Sums of squares for the gap of a qubit chain with a matrix-product ground state

On an infinite chain with the states |0⟩, |1⟩, Ω has amplitudes ⋯A(s₁)A(s₂)⋯, where
A(0) = [[2,1], [1,2]]
A(1) = [[1,1], [1,2]]
In H = Σhᵢ, each h projects 3 adjacent sites on the kernel of their density matrix in Ω. Bound the bulk gap Δ.

All bounds are rounded outwards (lower ones down, upper ones up). The percentage width comes from the printed bounds, as does the percentage after “at least”, which is rounded down.

The entries of A(s₁)A(s₂)A(s₃) give the 3-site states that occur in Ω:
(1,1): 14|000⟩ + 9|001⟩ + 10|010⟩ + 7|011⟩ + 9|100⟩ + 6|101⟩ + 7|110⟩ + 5|111⟩
(1,2): 13|000⟩ + 13|001⟩ + 11|010⟩ + 11|011⟩ + 9|100⟩ + 9|101⟩ + 8|110⟩ + 8|111⟩
(2,1): 13|000⟩ + 9|001⟩ + 11|010⟩ + 8|011⟩ + 13|100⟩ + 9|101⟩ + 11|110⟩ + 8|111⟩
(2,2): 14|000⟩ + 14|001⟩ + 13|010⟩ + 13|011⟩ + 14|100⟩ + 14|101⟩ + 13|110⟩ + 13|111⟩
They span 4 of 8 dimensions. Products of length 2 span all 2×2 matrices and 3 sites have exactly 4 zero-energy states. So on any longer stretch those differ only by their end indices, and Ω is the infinite chain's only one. The range of h is the orthogonal complement, spanned by these vectors:
|000⟩ − |001⟩ − 2|010⟩ + 2|011⟩ − |100⟩ + |101⟩ + 2|110⟩ − 2|111⟩
|000⟩ + 2|001⟩ − 3|010⟩ − |011⟩ − |100⟩ − 2|101⟩ + 3|110⟩ + |111⟩
|000⟩ − |001⟩ − 3|010⟩ + 3|011⟩ + 2|100⟩ − 2|101⟩ − |110⟩ + |111⟩
4|001⟩ − 4|010⟩ − 3|011⟩ + 4|100⟩ + 5|101⟩ − 3|110⟩ − 4|111⟩

The transfer map E(X) = ΣA(s)XA(s)ᵀ is [[5,3,3,2], [3,6,2,4], [3,2,6,4], [2,4,4,8]] on X₁₁,X₁₂,X₂₁,X₂₂. From (x − 4)(x³ − 21x² + 90x − 80) = 0 its top eigenvalue is λ = 15.54, with left eigenvector L = [[1,1.232], [1.232,1.573]] and right R = [[1,1.232], [1.232,1.573]]. The next in modulus is 4.25, so the correlation length is 0.771.

One site has density matrix [[0.569,0.495], [0.495,0.431]]. A single mode Σₓe^(ikx)(Oₓ − ⟨O⟩)Ω is orthogonal to Ω, so Δ is at most its energy f/S, where f and S are the Fourier sums over all x of ⟨O₀†HOₓ⟩ and of the connected Cₓ = ⟨O₀†Oₓ⟩. Cₓ and S come from unrounded values. Leaving out each O that repeats a bound:
O | ⟨O⟩ | C₀, C₁, C₂ | f | k | S | Δ ≤
|0⟩⟨0| | 0.569 | 0.245, 0.00378, 0.00103 | 0.227 − 0.181 cos k + 0.0205 cos 2k | 0 | 0.256 | 0.260
|0⟩⟨1| | 0.495 | 0.186, −0.00368, −0.000956 | 0.1785 − 0.1467 cos k + 0.01747 cos 2k | 0 | 0.1758 | 0.281
|1⟩⟨0| | 0.495 | 0.324, −0.00368, −0.000956 | 0.3045 − 0.2586 cos k + 0.03117 cos 2k | 0 | 0.3142 | 0.246
Optimizing a plane wave of one tensor B that replaces the A's on 1, 2, 3, 4, 5, 6 sites (4, 8, 16, 32, 64, 128 parameters, 0.1 s) gives Δ ≤ 0.1658, 0.1624, 0.1613, 0.16098, 0.16090, 0.16089 at k = 0.

A short certificate, checked exactly, is M = 0.18{h₁,h₂} + 0.65{h₂,h₃} + 0.17{h₃,h₄} + 0.5{h₁,h₃} + 0.5{h₂,h₄} + {h₁,h₄} + 0.05h₁ + 0.41h₂ + 0.41h₃ + 0.05h₄ ≥ 0, with h² = h. The anticommutators have total weight 1 at each distance up to 3, as in H², and farther terms commute and have products ≥ 0. So the translates of M add up to at most H² − 0.08H, and Δ ≥ 0.08.

Lower bounds. Let εₘ be the least nonzero level of m consecutive terms with open ends. Terms more than 2 apart commute, so their products are ≥ 0, and ‖h‖ ≤ 1. Squaring the block and adding its translates, as Knabe did, then gives Δ ≥ (mεₘ − 2²)/(m − 2), which no length below makes positive. More flexibly, a semidefinite program makes Σᵢⱼhᵢhⱼ/(m − |i − j|) − γΣhᵢ/m + Y⊗1 − 1⊗Y ≥ 0 on the block, where Y acts on the excited states of m − 1 terms, within each class of strings that they connect. Over all translates Y cancels and only distant products are missing, so H² ≥ γH and Δ ≥ γ.
m | largest matrix | εₘ ≥ | unknowns in Y | γ | seconds
3 | 32 | 0.1560 | 78 | 0.133 | 0.04
4 | 64 | 0.1373 | 406 | 0.148 | 0.1
5 | 128 | 0.1356 | 1830 | 0.1570 | 3
6 | 256 | 0.1383 | 7750 | 0.16004 | 74
7 | 512 | 0.1417 | – | not run | 0.2

What mattered at m = 5. Each version of that inequality is limited by a worst block state (uncertified), whose products at distance 0, 1, … add up to about the best γ, in units of its energy. With Y = 0 it has 7, 26, 34, 26, 7% of its energy on successive terms, whereas Y forces equal shares.
version | products by distance | γ
Y = 0 | 1.000, −1.259, 0.243, 0.003, 0.0001 | none
no products beyond distance 2 | 1.000, −1.122, 0.257 | 0.135
full | 1.000, −1.063, 0.210, 0.007, 0.003 | 0.1570

So 0.16004 ≤ Δ ≤ 0.16089, a width of 0.53% of the upper bound. The level ε₇ ≤ 0.1418, with 4, 15, 20, 22, 20, 15, 4% of its energy on successive terms, lies at least 11% below Δ: the ends put it inside the bulk gap. A ring of 14 sites has gap 0.16082 (uncertified).